C–H stretches of 3-butyn-2-one with 3 quanta

In 3-butyn-2-one (SMILES C#CC(C)=O), take 3 C–H bonds that share their C atom, namely those of the CH₃ group, and no other motion. With Δrᵢ a bond's extension and Morse parameters a = (1.92, 1.93, 1.93) Å⁻¹, let xᵢ = aᵢΔrᵢ ∈ ℝ, pᵢ = −i∂/∂xᵢ and yᵢ = 1 − exp(−xᵢ). Masses, angles and B3LYP/def2-SVP force constants, rounded, give in cm⁻¹

H = 66.8p₁² + 67.5(p₂² + p₃²) − 3.58(p₁p₂ + p₁p₃) − 3.05p₂p₃ + 37100y₁² + 35600(y₂² + y₃²) + 110(y₁y₂ + y₁y₃) + 310y₂y₃.

With eigenvalues E₀ ≤ E₁ ≤ … counted by multiplicity, enclose the cluster E₁₀ to E₁₉, in which the bonds share 3 quanta. All claims are about this model, not about experiment.

Bounds, including derived ones and the highest Ritz value, are rounded outwards (lower ones down, upper ones up), and the fraction paid for each cross term is rounded up. Percentages come from the printed numbers.

Uncoupled, the Morse levels are 3148.511(v + ½) − 66.8(v + ½)² for bond 1 and 3100.323(v + ½) − 67.5(v + ½)² for bonds 2, 3. In products of those states the cluster's diagonal energies are 13268.9 for |300⟩; 13487.1 for |210⟩, |201⟩; 13436.3 for |120⟩, |102⟩; 13571.9 for |111⟩; 13116.5 for |030⟩, |003⟩; 13387.7 for |021⟩, |012⟩. Moving one quantum gives elements such as ⟨300|H|210⟩ = −59.3, ⟨210|H|201⟩ = −26.4, ⟨210|H|120⟩ = −68.5, ⟨210|H|111⟩ = −50.2 and ⟨120|H|111⟩ = −36.1; for harmonic bonds 1 and 2 with a single quantum it would be −1.79·23.26 + 55/23.26 = −39.3, where 23.26 is the geometric mean of √(37100/66.8) and √(35600/67.5). The eigenvalues of this block are the usual local-mode estimate, and are not bounds.

To count levels, pay for each cross term out of its two squares (2|ab| ≤ a² + b²). That leaves (0.946, 0.95, 0.95) of the pᵢ² terms and (0.996, 0.993, 0.993) of the yᵢ² terms, so H is at least a sum of Morse oscillators with levels 3056.190(v + ½) − 63.1928(v + ½)² for bond 1 and 3011.226(v + ½) − 64.125(v + ½)² for bonds 2, 3. It gives E₁₀ ≥ 12755.6, which is 334 too low. But it has just 20 states with at most 3 quanta, and the lowest of the others, |004⟩, proves E₂₀ ≥ 15253.8.

That is 1629 above the highest Ritz value in those 20 products, 13625.25, so Temple's inequality, with that Ritz vector's variance, gives E₁₉ ≥ 13617.36. For the other levels it would divide by spacings inside the cluster. Lehmann's method needs only the outer gap: if (H − λ)(H − 15253.8) is negative on a j-dimensional space, then E_(20−j) > λ. The table gives the distance between Lehmann's and Ritz's bounds before rounding (but with their floating-point margins), for three levels and for the widest in the cluster, which is also given relative to the cluster's spread of 533.

quanta in the basis | functions | E₀ | E₁₀ | E₁₉ | widest | widest/spread | time
≤ 3 | 20 | 0.0037 | 8.7 | 7.8 | 14 | 2.6% | 50 ms
≤ 5 | 56 | 4.4×10⁻⁵ | 1.4 | 1.1 | 1.9 | 0.36% | 90 ms
≤ 7 | 120 | 1.6×10⁻⁶ | 0.027 | 0.022 | 0.031 | 0.0058% | 200 ms
≤ 9 | 220 | 8.3×10⁻⁷ | 0.0011 | 0.00062 | 0.0011 | 0.00021% | 800 ms

The best enclosures are 4623.48940 ≤ E₀ ≤ 4623.48941 and the following. The last column is the Ritz state's weight on products with all quanta in one bond, uncertified.

level | enclosure | block's eigenvalue | which is | weight
E₁₀ | [13089.6282, 13089.6294] | 13092.61 | too high | 0.89
E₁₁ | [13096.2039, 13096.2050] | 13099.03 | too high | 0.94
E₁₂ | [13226.3146, 13226.3157] | 13229.63 | too high | 0.78
E₁₃ | [13308.3909, 13308.3921] | 13311.89 | too high | 0.16
E₁₄ | [13392.5702, 13392.5712] | 13395.51 | too high | 0.05
E₁₅ | [13401.1505, 13401.1515] | 13404.25 | too high | 0.10
E₁₆ | [13449.5204, 13449.5211] | 13451.48 | too high | 0.003
E₁₇ | [13526.2806, 13526.2815] | 13528.28 | too high | 0.05
E₁₈ | [13556.7837, 13556.7844] | 13558.57 | too high | 0.003
E₁₉ | [13622.9660, 13622.9667] | 13624.99 | too high | 0.01

The same calculation encloses the lower clusters. The lowest 3 levels of a cluster span [129.56, 129.57] with 1 quantum, [108.57, 108.58] with 2 and [136.68, 136.69] with 3.

Gaps and ratios use the printed bounds unless stated. Intermediate decimals and uncertified values are each rounded from full precision.